Two coupled potential curves

(a) A particle on the line with two internal states has H = −d²/dx² + [[V₁, C], [C, V₂]] (ħ²/2m = 1), with V₁ = x², V₂ = 9x² − 2x + 2 and C = 2x. Enclose its lowest energy E₀.
(b) As in (a), with V₂ = 9x² − 6x + 2.

Bounds are rounded outwards (lower ones down, upper ones up). Gaps and percentages come from the rounded numbers as printed.

(a) Each channel obeys −d²/dx² ≥ W′ − W² with a W of its own. So with Uᵢ = Vᵢ + Wᵢ′ − Wᵢ², H ≥ E if U₁ > E and (U₁ − E)(U₂ − E) ≥ C² everywhere.

Take W₁ = 5x/6 and W₂ = x − 1/3, and E = 7/12. Then
  U₁ − E = 11x²/36 + 1/4
  U₂ − E = 8x² − 4x/3 + 83/36
  (U₁ − E)(U₂ − E) − C² = 22x⁴/9 − 11x³/27 − 1679x²/1296 − x/3 + 83/144 = (22/9)(x² − x/12 − 3/8)² + (25/48)(x − 7/15)² + 103/864
so E₀ ≥ 7/12 > 0.583.

Upper bound. Put exp(−a(x − bᵢ)²/2) in channel i, with overlap exp(−a(b₁ − b₂)²/4). For a = 1, b₁ = 0 and b₂ = 1, the channels' energies are 1/2 + 1/2 = 1 and 1/2 + 9/2 + 9 = 14, and their coupling is e^(−1/4). So E₀ ≤ 15/2 − √((13/2)² + e^(−1/2)) < 0.954.

So 0.583 ≤ E₀ ≤ 0.954, a gap of 41% of the height above the lower adiabatic curve's minimum (0.911). Numerically (uncertified) E₀ ≈ 0.8344. On the same scale the lower bound misses it by 28%, and the upper by 13%.

(b) Take W₁ = W₂ = 3x/4 − 1/4, and E = 1/4. Then
  U₁ − E = 7x²/16 + 3x/8 + 7/16 = (7/16)(x + 3/7)² + 5/14
  U₂ − E = 135x²/16 − 45x/8 + 39/16
  (U₁ − E)(U₂ − E) − C² = 945x⁴/256 + 45x³/64 − 173x²/128 − 99x/64 + 273/256 = (x − 3/5)²[(945/256)(x + 73/105)² + 30407/26320] + (507/940)(x + 8/65)²
so E₀ ≥ 1/4 = 0.25.

Take W₁ = 2x/3 − 1/12 and W₂ = 2x − 1, and E = 2/5. Then
  U₁ − E = 5x²/9 + x/9 + 187/720 = (5/9)(x + 1/10)² + 61/240
  U₂ − E = 5x² − 2x + 13/5
  (U₁ − E)(U₂ − E) − C² = 25x⁴/9 − 5x³/9 − 71x²/48 − 83x/360 + 2431/3600 = (x − 3/5)²[(25/9)(x + 1/2)² + 7/72] + (1/16)(x − 101/45)² + 611/8100
so E₀ ≥ 2/5 = 0.4.

For a = 1, b₁ = 0 and b₂ = 1, the channels' energies are 1/2 + 1/2 = 1 and 1/2 + 9/2 + 5 = 10, and their coupling is e^(−1/4). So E₀ ≤ 11/2 − √((9/2)² + e^(−1/2)) < 0.94.

So 0.40 ≤ E₀ ≤ 0.94, a gap of 47% of the height above the lower adiabatic curve's minimum (1.15). Numerically (uncertified) E₀ ≈ 0.778. On the same scale the lower bounds 0.25 and 0.40 miss it by 46% and 33%, and the upper by 14%.